Weighted Anderson clusters for a spin-(½, ½, 3/2) Heisenberg strip with three sites and one pentagon per cell

Each cell n ∈ ℤ has spins aₙ, bₙ and cₙ of lengths ½, ½ and 3/2 (ħ = 1), and

H = Σₙ [aₙ·bₙ + aₙ·cₙ + cₙ·aₙ₊₁ + bₙ·bₙ₊₁].

Bound the ground-state energy per cell, e, by sharing each coupling among its copies in a finite cluster, equally and then optimally.

Gaps come from the printed, rounded bounds.

If the translates of K add up to H, then e is at least K's lowest level. All bounds are verified and rounded outwards. On the consecutive sites b₁, c₁, a₂, b₂, c₂ (written b₁…c₂), equal shares give

K = a₂·b₂ + a₂·c₂ + c₁·a₂ + b₁·b₂.

The sectors of K begin at −1.855 for total spin ½ (6 multiplets), −2.342 for 3/2 (8), −2.8342 for 5/2 (7), −2.012 for 7/2 (4) and 2 for 9/2 (1). The lowest is a root of λ³ + 3λ² − 2λ − 7. So e ≥ −2.835.

On a₁…c₂, equal shares give

K = (1/2) (a₁·b₁ + a₂·b₂ + a₁·c₁ + a₂·c₂) + c₁·a₂ + b₁·b₂.

The lowest sectors of K begin at −1.785 for total spin 0 (6 multiplets), −2.562 for 1 (14), −2.9081 for 2 (15) and −2.225 for 3 (11). So e ≥ −2.909.

The lowest multiplet has ⟨a₁·b₁⟩ = −0.063 and ⟨a₂·b₂⟩ = −0.026; ⟨a₁·c₁⟩ = −1.22 and ⟨a₂·c₂⟩ = −0.75. To first order, moving part of a positive coupling to a copy with a higher mean raises the level. Optimizing and rounding gives

K = 0.35 a₁·b₁ + 0.65 a₂·b₂ + 0.05 a₁·c₁ + 0.95 a₂·c₂ + c₁·a₂ + b₁·b₂.

The lowest sectors of K begin at −1.782 for total spin 0, −2.281 for 1, −2.7774 for 2 and −2.753 for 3. So e ≥ −2.778. This cluster's −2.777 in the table below uses the shares before rounding.

Matrix-product states of bond dimension χ give e ≤ −2.268 (χ = 2), −2.434 (χ = 4), −2.444 (χ = 8), −2.451 (χ = 16) and −2.452 (χ = 48). For 9 of the 17 clusters tried, picked by their results, the table has the lower bound with equal shares, that level's total spin, and the bound with optimized shares. A gap is the distance to −2.452 as a fraction of |e| ≈ 2.452.

cluster | spins | states | equal shares | total spin | gap | optimized | gap | time
b₁…c₂ | 5 | 128 | −2.835 | 5/2 | 16% | −2.835 | 16% | 0.01 s
a₁…c₂ | 6 | 256 | −2.909 | 2 | 19% | −2.777 | 13% | 0.04 s
b₁…b₃ | 7 | 512 | −2.719 | 5/2 | 11% | −2.583 | 5.3% | 0.04 s
a₁…b₃ | 8 | 1024 | −2.783 | 2 | 13% | −2.570 | 4.8% | 0.04 s
b₁…c₃ | 8 | 2048 | −2.571 | 4 | 4.9% | −2.541 | 3.6% | 0.09 s
c₁…a₄ | 8 | 2048 | −2.851 | 3 | 16% | −2.760 | 13% | 0.1 s
a₁…c₃ | 9 | 4096 | −2.664 | 7/2 | 8.6% | −2.539 | 3.5% | 0.1 s
c₁…c₄ | 10 | 16384 | −2.579 | 5 | 5.2% | −2.529 | 3.1% | 0.6 s
a₁…b₄ | 11 | 16384 | −2.689 | 5/2 | 9.7% | −2.523 | 2.9% | 0.5 s

So −2.523 ≤ e ≤ −2.452. The lower bound comes from the row a₁…b₄, whose shares are listed below. The cluster c₁…a₄, which cuts a₁·c₁, b₁·b₂ on the left and a₄·b₄, a₄·c₄, b₃·b₄ on the right, leaves an optimized gap of 0.308, which is 3.5 times the 0.089 of b₁…c₃, which cuts a₁·b₁, a₁·c₁, b₀·b₁ on the left and c₃·a₄, b₃·b₄ on the right. On b₁…c₃ optimizing gains 0.030. With the rest kept equal, reweighting aₙ·bₙ alone recovers 76% of the unrounded gain; aₙ·cₙ alone, 2%; cₙ·aₙ₊₁ alone, 8%; bₙ·bₙ₊₁ alone, 39% (separate gains need not add up).

On a₁…b₄, the rounded shares below, listed from left to right, prove e ≥ −2.523. At the optimum, some state of the lowest level gives all copies of a term one mean. The means are uncertified.

term | copies' means at equal shares | new shares | common mean at the optimum | trial state
aₙ·bₙ | −0.08, −0.04, −0.04, −0.08 | 0.08, 0.42, 0.42, 0.08 | −0.083 | −0.088
aₙ·cₙ | −1.22, −0.96, −0.96 | 0.03, 0.51, 0.46 | −0.979 | −0.970
cₙ·aₙ₊₁ | −0.96, −0.96, −1.22 | 0.46, 0.51, 0.03 | −0.979 | −0.970
bₙ·bₙ₊₁ | −0.66, −0.26, −0.66 | 0.25, 0.5, 0.25 | −0.481 | −0.424

Periodic rings have the uncertified energies per cell −2.3280 for 3 cells (above [−2.523, −2.452]) and −2.4959 for 4 (inside).

With coupling J on bₙ·bₙ₊₁, the cluster a₁…c₂ has these rounded best shares. The upper bounds use χ ≤ 16.

J | equal-share bound | shares of aₙ·bₙ | aₙ·cₙ | e ≥ | e ≤
0.25 | −2.356 | 0.3, 0.7 | 0.2, 0.8 | −2.267 | −2.167
0.5 | −2.539 | 0.4, 0.6 | 0.1, 0.9 | −2.417 | −2.245
1.5 | −3.280 | 0.38, 0.62 | 0.02, 0.98 | −3.153 | −2.665
2 | −3.652 | 0.4, 0.6 | 0.02, 0.98 | −3.518 | −2.882